A Delsarte–Yudin test of a cyclic code of length 12 and dimension 4 over GF(3) as a ground state of 1/r² on S²³

N = 81 classical particles lie on the unit sphere in ℝ²⁴, and r is the chord between two. The energy E sums 1/r² over all 3240 pairs, and E₀ is its minimum. The candidate is the sequences of length 12 over GF(3) that obey the linear recurrence with characteristic polynomial z⁴ + z³ + 2z² + z + 1, with each symbol replaced by a vertex of an equilateral triangle centred at 0 and the whole vector normalized.

Bounds are rounded outwards (lower ones down, upper ones up). Unlike other decimals, differences from a bound (also as percentages) use its printed value.

Words that differ in w places have the inner product 1 − (1/8)w. The code is linear, and listing it gives each word's partners as 12 at w = 6, 54 at w = 8, 8 at w = 9, 6 at w = 12.

With t = x·y = 1 − r²/2, a pair has f(t) = 1/(2 − 2t). The zonal polynomials of S²³ are P₁ = t, P₂ = (24t² − 1)/23, P₃ = (26t³ − 3t)/23, P₄ = (728t⁴ − 156t² + 3)/575, … Decimals are calculated from unrounded values, and then rounded.
t | partners n | f | P₂ | P₃ | P₄
−1/2 | 6 | 1/3 | 5/23 | −7/92 | 19/1150
−1/8 | 8 | 4/9 | −5/184 | 83/5888 | 379/294400
0 | 54 | 1/2 | −1/23 | 0 | 3/575
1/4 | 12 | 2/3 | 1/46 | −11/736 | −5/736
So E/N = ½ Σ n f = 365/18. The candidate's structure factors S_k = 1 + Σ n P_k are S₁ = 0, S₂ = 0, S₃ = 351/736, S₄ = 9639/7360, so it's a 2-design. Any configuration's S_k are sums of squares, and for h = Σ c_k P_k,
2E/N = 81c₀ − h(1) + Σ n (f − h) + Σ_(k≥1) c_k S_k.
A bound needs h ≤ f and c₁, c₂, … ≥ 0.

Interpolating f at its own −1/2, −1/2, −1/8, −1/8, 0, 0, 1/4, 1/4 gives Newton coefficients 1/3, 2/9, 16/81, 128/729, 128/729, 128/729, 512/2187, 2048/6561, and h = 268009/511758 + 0.570033 P₁ + (84019/137781) P₂ + (160793/255879) P₃ + (356500/597051) P₄ + 0.495885 P₅ + (230/729) P₆ + (1840/12393) P₇. It proves E₀/N ≥ 19.265, and misses the candidate by (c₃S₃ + c₄S₄ + c₅S₅ + c₆S₆ + c₇S₇)/2 ≈ 1.01.

In an ideal 3-design, the 80 partners would have Σt = −1, Σt² = 19/8, Σt³ = −1. Gauss quadrature puts them at the roots of 448t² + 184t − 11, that is at −0.4637, 0.053, with weights 10.14, 69.86. Let h touch f nearby. The divided differences of f at −6/13, −6/13, 1/15, 1/15 are
order 0: 13/38, 13/38, 15/28, 15/28
order 1: 169/722, 195/532, 225/392
order 2: 2535/10108, 2925/7448
order 3: 38025/141512
Newton's products expand as
t + 6/13 = 6/13 + P₁
(t + 6/13)² = 1033/4056 + (12/13) P₁ + (23/24) P₂
(t + 6/13)²(t − 1/15) = 1307/60840 + (451/1690) P₁ + (3841/4680) P₂ + (23/26) P₃
So h = 0.519784 + (152063/283024) P₁ + 0.460875 P₂ + (67275/283024) P₃. The slack f − h = (38025/141512)(t + 6/13)²(t − 1/15)²/(1 − t) is nonnegative on [−1, 1). Hence E₀/N ≥ (81c₀ − h(1))/2 ≈ (81 × 0.519784 − 467/266)/2, and
20.173 ≤ E₀/N ≤ 20.278.

These bounds differ by 0.105, which is 16% of the 0.675 saved over random positions. Of the slack, 0.2% comes from t = −1/2, 3.8% from t = −1/8, 6.6% from t = 0, 35.1% from t = 1/4 and 54.3% from S₃. The candidate is not a ground state: numerical descent reaches a verified E/N ≤ 20.202, which is below the candidate's E/N by 0.0758, or 72% of the gap. So 20.173 ≤ E₀/N ≤ 20.202.

Lower degrees give 19.75 (degree 1, contacts at −0.013) and 20.04 (degree 2, contacts at −1, 0.017).